Exactly solvable pieces for the spin-1 Heisenberg model on a modulated pyrochlore lattice, J = (1/3, 3/4, 1/2, 1)

Spins 1 sit on an infinite pyrochlore lattice with a periodic pattern of couplings. Its 3D cell has four sites (A1, A2, B, C), and B(0,0,1) is B shifted by (0,0,1) cells. Each cell's twelve bonds form four symmetry classes:
class 1, J₁ = 1/3: A1–B, A1–B(0,0,1), A2–B, A2–B(1,0,1) (making sheets)
class 2, J₂ = 3/4: A1–A2, A1–A2(−1,0,0) (making chains)
class 3, J₃ = 1/2: A1–C, A1–C(0,−1,1), A2–C, A2–C(1,−1,1) (making sheets)
class 4, J₄ = 1: B–C, B–C(0,−1,0) (making chains)
H = Σ J Sᵢ·Sⱼ counts each bond once, with ħ = 1. Bound the ground-state energy per site, e.

Decimal bounds are rounded outwards (lower ones down, upper ones up). Gaps and percentages come from the printed numbers.

Let cₖ be the mean of ⟨S·S⟩ over class k. The classes have 1, 1/2, 1 and 1/2 bonds per site, so e = (1/3)c₁ + (3/8)c₂ + (1/2)c₃ + (1/2)c₄. An operator inequality on a small piece, averaged over its symmetry copies, constrains c₁, c₂, c₃ and c₄ in any state. Minimizing e under such constraints gives a lower bound. A piece's sites are numbered as listed, and a sum of spins shares its letter with its quantum number.

Single bonds allow −2 ≤ c₁, c₂, c₃, c₄ ≤ 1, so e ≥ −41/12, with the optimum c = (−2, −2, −2, −2).

Stars.
(a) On the three-arm star {C, A1, B, B(0,1,0)}, K = S₂+S₃+S₄ and T = S₁+K give S₁·K = (1/2)T(T+1) − (1/2)K(K+1) − 1, with minimum −4 at (K, T) = (3, 2) (next −3 at (2, 1), then −2 at (1, 0)). Its bonds 1–2 (class 3) and 1–3, 1–4 (class 4) give c₃ + 2c₄ ≥ −4, which the last optimum's −6 violates.
(b) On the four-arm star {A1, A2, C, A2(−1,0,0), C(0,−1,1)}, K = S₂+S₃+S₄+S₅ and T = S₁+K give S₁·K = (1/2)T(T+1) − (1/2)K(K+1) − 1, with minimum −5 at (K, T) = (4, 3) (next −4 at (3, 2), then −3 at (2, 1)). Its bonds 1–2, 1–4 (class 2) and 1–3, 1–5 (class 3) give 2c₂ + 2c₃ ≥ −5, which the last optimum's −8 violates.
(c) The four-arm star {B, A1, A2, C, C(0,−1,0)} has the levels of (b). Its bonds 1–2, 1–3 (class 1) and 1–4, 1–5 (class 4) give 2c₁ + 2c₄ ≥ −5, which the last optimum's −8 violates.
(d) The four-arm star {C, A1, A2, B, B(0,1,0)} has the levels of (b). Its bonds 1–2, 1–3 (class 3) and 1–4, 1–5 (class 4) give 2c₃ + 2c₄ ≥ −5, which the last optimum's −8 violates.
By (a), (b), (c) and (d), e = (1/24)(c₃ + 2c₄) + (3/16)(2c₂ + 2c₃) + (1/6)(2c₁ + 2c₄) + (1/24)(2c₃ + 2c₄) ≥ −1/6 − 15/16 − 5/6 − 5/24 = −103/48, now at c = (−1, −3/2, −1, −3/2).

Simplices.
(e) On the triangle {A1, A2, C}, T = S₁+S₂+S₃ gives S₁·S₂ + S₁·S₃ + S₂·S₃ = (1/2)T(T+1) − 3, with minimum −3 at T = 0 (next −2 at 1, then 0 at 2). Its bonds 1–2 (class 2) and 1–3, 2–3 (class 3) give c₂ + 2c₃ ≥ −3, which the last optimum's −7/2 violates.
(f) On the tetrahedron {A1, A2, B, C}, T = S₁+S₂+S₃+S₄ gives S₁·S₂ + S₁·S₃ + S₁·S₄ + S₂·S₃ + S₂·S₄ + S₃·S₄ = (1/2)T(T+1) − 4, with minimum −4 at T = 0 (next −3 at 1, then −1 at 2). Its bonds 1–3, 2–3 (class 1), 1–2 (class 2), 1–4, 2–4 (class 3) and 3–4 (class 4) give 2c₁ + c₂ + 2c₃ + c₄ ≥ −4, which the last optimum's −7 violates.
The new optimum also rests on pieces of an earlier kind.
(g) On the two-arm star {A1, A2, A2(−1,0,0)}, K = S₂+S₃ and T = S₁+K give S₁·K = (1/2)T(T+1) − (1/2)K(K+1) − 1, with minimum −3 at (K, T) = (2, 1) (next −2 at (1, 0), then −1 at (1, 1) and (2, 2)). Its two bonds of class 2 give 2c₂ ≥ −3, which the last optimum's −3 just meets.
(h) The two-arm star {B, C, C(0,−1,0)} has the levels of (g). Its two bonds of class 4 give 2c₄ ≥ −3, which the last optimum's −3 just meets.
By (g), (h), (e) and (f), e = (1/16)(2c₂) + (1/6)(2c₄) + (1/12)(c₂ + 2c₃) + (1/6)(2c₁ + c₂ + 2c₃ + c₄) ≥ −3/16 − 1/2 − 1/4 − 2/3 = −77/48, now at c = (1/4, −3/2, −3/4, −3/2).

Complete multipartite pieces gain nothing, as c = (1/4, −3/2, −3/4, −3/2) still satisfies both inequalities kept for these pieces: 2c₁ + 2c₃ ≥ −6, from equal weights on the square {A1, A2, B, C} (opposite corners first); and c₁ + c₂ + c₃ + c₄ ≥ −6, from equal weights on the square {A1, B, A2, C} (opposite corners first).

Pieces with weighted inner bonds.
(i) On the 5-site piece {A1, A2(−1,0,0), A2, B, C}, K = S₃+S₄+S₅, L = S₂+K and T = S₁+L give 2S₁·L + S₃·S₄ + S₃·S₅ + S₄·S₅ = T(T+1) − L(L+1) + (1/2)K(K+1) − 5, with minimum −8 at (K, L, T) = (1, 2, 1) and (2, 3, 2) (next −7 at (0, 1, 0) and (3, 4, 3)). Its bonds 1–4, 3–4 (class 1), 1–2, 1–3 (class 2), 1–5, 3–5 (class 3) and 4–5 (class 4), counted with their weights, give 3c₁ + 4c₂ + 3c₃ + c₄ ≥ −8, which the last optimum's −9 violates.
(j) The 5-site piece {C, B(0,1,0), A1, A2, B} has the levels of (i). Its bonds 3–5, 4–5 (class 1), 3–4 (class 2), 1–3, 1–4 (class 3) and 1–2, 1–5 (class 4), counted with their weights, give 2c₁ + c₂ + 4c₃ + 4c₄ ≥ −8, which the last optimum's −10 violates.
By (g), (h), (i) and (j), e = (5/144)(2c₂) + (1/18)(2c₄) + (1/18)(3c₁ + 4c₂ + 3c₃ + c₄) + (1/12)(2c₁ + c₂ + 4c₃ + 4c₄) ≥ −5/48 − 1/6 − 4/9 − 2/3 = −199/144, now at c = (−1/12, −3/2, −1/12, −3/2).

Trial states give upper bounds.
Point the spins in a plane, with A1 at 0°, A2 at 165°, B at 90°, C at 270° in every cell. Then c₁ = (1/2)cos 75° + (1/2)cos 90°, c₂ = cos 165°, c₃ = (1/2)cos 90° + (1/2)cos 105° and c₄ = cos 180°, so e ≤ −0.8837.
Put A2 and C down and A1 and B up in every cell. Then 2 of 4, 2 of 2, 2 of 4 and 2 of 2 bonds are antiparallel, so c = (0, −1, 0, −1) and e ≤ −7/8 = −0.875.
On each antiparallel bond of class 2 or 4, with i up and j down, now apply exp(−2iθ SˣᵢSʸⱼ), and write s = sin θ, u = cos θ. These gates commute, and a partner of spin S shortens a site's mean spin by u^(2S). Summing 2S over a site's partners gives m = 4. With g = uᵐ⁻¹, a gated bond's ⟨S·S⟩ is multiplied by gᵢgⱼ + s(gᵢ + gⱼ), and any other's by u^(2S) for each partner that its ends don't share:
  c₁ = 0
  c₂ = −u⁶ − 2su³
  c₃ = 0
  c₄ = −u⁶ − 2su³
At s = 0.27, c ≈ (0, −1.2789, 0, −1.2789) and e ≤ −1.1190.
Or isolate the bond {A1, A2} and the bond {B, C}, repeated in every cell. Rotation-averaged ground states make all other bonds vanish. So e ≤ (−3/2 − 2)/4 = −7/8 = −0.875.

Each row keeps the pieces above it, except in the last column. Gaps run from the exact fractions above to the −1.1190 of the gated state, relative to its magnitude.
pieces added | inequalities kept for these pieces (the strongest for each left side) | e ≥ | gap | e ≥ from these and single bonds
single bonds | 8 | −3.4167 | 205% | −3.4167
stars | 25 | −2.1459 | 92% | −2.1459
simplices | 4 | −1.6042 | 43% | −1.8334
complete multipartite pieces | 2 | −1.6042 | 43% | −2.7500
pieces with weighted inner bonds | 259 | −1.3820 | 23% | −1.4207
The last column also rests on:
  −6c₁ + c₂ − 6c₃ + 3c₄ ≥ −8, from weights 3 (3–4), 1 (1–2) and −3 (1–3, 1–4, 2–3, 2–4) on the tetrahedron {A1, A2, B, C}
  4c₁ + c₂ + 2c₃ + 4c₄ ≥ −8, from weights 2 (1–2, 1–3, 1–4, 1–5) and 1 (3–4, 3–5, 4–5) on the 5-site piece {B, C(0,−1,0), A1, A2, C}
  for simplices, e = (1/8)c₂ + (1/3)c₄ + (1/12)(c₂ + 2c₃) + (1/6)(2c₁ + c₂ + 2c₃ + c₄) ≥ −1/4 − 2/3 − 1/4 − 2/3 = −11/6
  for complete multipartite pieces, e = (1/24)c₂ + (1/6)c₃ + (1/6)c₄ + (1/3)(c₁ + c₂ + c₃ + c₄) ≥ −1/12 − 1/3 − 1/3 − 2 = −11/4
  for pieces with weighted inner bonds, e = (13/1008)(−6c₁ + c₂ − 6c₃ + 3c₄) + (199/3024)(3c₁ + 4c₂ + 3c₃ + c₄) + (47/6048)(4c₁ + c₂ + 2c₃ + 4c₄) + (551/6048)(2c₁ + c₂ + 4c₃ + 4c₄) ≥ −13/126 − 199/378 − 47/756 − 551/756 = −179/126
Of the inequalities kept in all rows together, 276 aren't printed above, as no bound in the table needs them.

So −1.3820 ≤ e ≤ −1.1190. The gated state leaves slack 0.4422 in (g), 0.4422 in (h), 1.6055 in (i) and 1.6055 in (j). Multiplied by 5/144, 1/18, 1/18 and 1/12, that is 6%, 9%, 34% and 51% of the gap of 0.2630. With e ≤ −1.1190, single bonds and the lettered inequalities force c₁ ≥ −1.514; −1.500 ≤ c₂ ≤ −0.064; c₃ ≥ −1.307; −1.500 ≤ c₄ ≤ −0.285.

Varying J₁ alone also uses:
  c₂ + 2c₃ + 2c₄ ≥ −5, from weights 1 (1–2, 1–3, 1–4, 1–5, 4–5) on the 5-site piece {C, B, B(0,1,0), A1, A2}
  6c₁ + 4c₂ ≥ −8, from weights 2 (1–2, 1–3, 1–4, 1–5) and 1 (2–3, 4–5) on the bow tie {A1, A2, B, A2(−1,0,0), B(0,0,1)}
  8c₁ + 2c₂ ≥ −8, from weights 2 (1–2, 1–3, 1–4, 1–5) and 1 (2–3, 4–5) on the bow tie {B, A1, A2, A1(0,0,−1), A2(−1,0,−1)}
  8c₁ + 2c₂ + 4c₃ + 4c₄ ≥ −10, from weights 2 (1–2, 1–3, 1–4, 1–5, 1–6, 1–7) and 1 (2–3, 2–4, 3–4, 5–6, 5–7, 6–7) on the 7-site piece {B, A1, A2, C, A1(0,0,−1), C(0,−1,0), A2(−1,0,−1)}
The bound is then a broken line:
J₁ | optimal c | e ≥
0 to 1/4 | (1/4, −3/2, −1/4, −3/2) | −23/16 + (1/4)J₁
1/4 to 1 | (−1/12, −3/2, −1/12, −3/2) | −65/48 − (1/12)J₁
1 to 19/16 | (−1/3, −3/2, 1/24, −9/8) | −53/48 − (1/3)J₁
19/16 to 3/2 | (−4/5, −4/5, −1/4, −1/4) | −11/20 − (4/5)J₁
3/2 to 2 | (−5/4, 1, −1/2, 0) | 1/8 − (5/4)J₁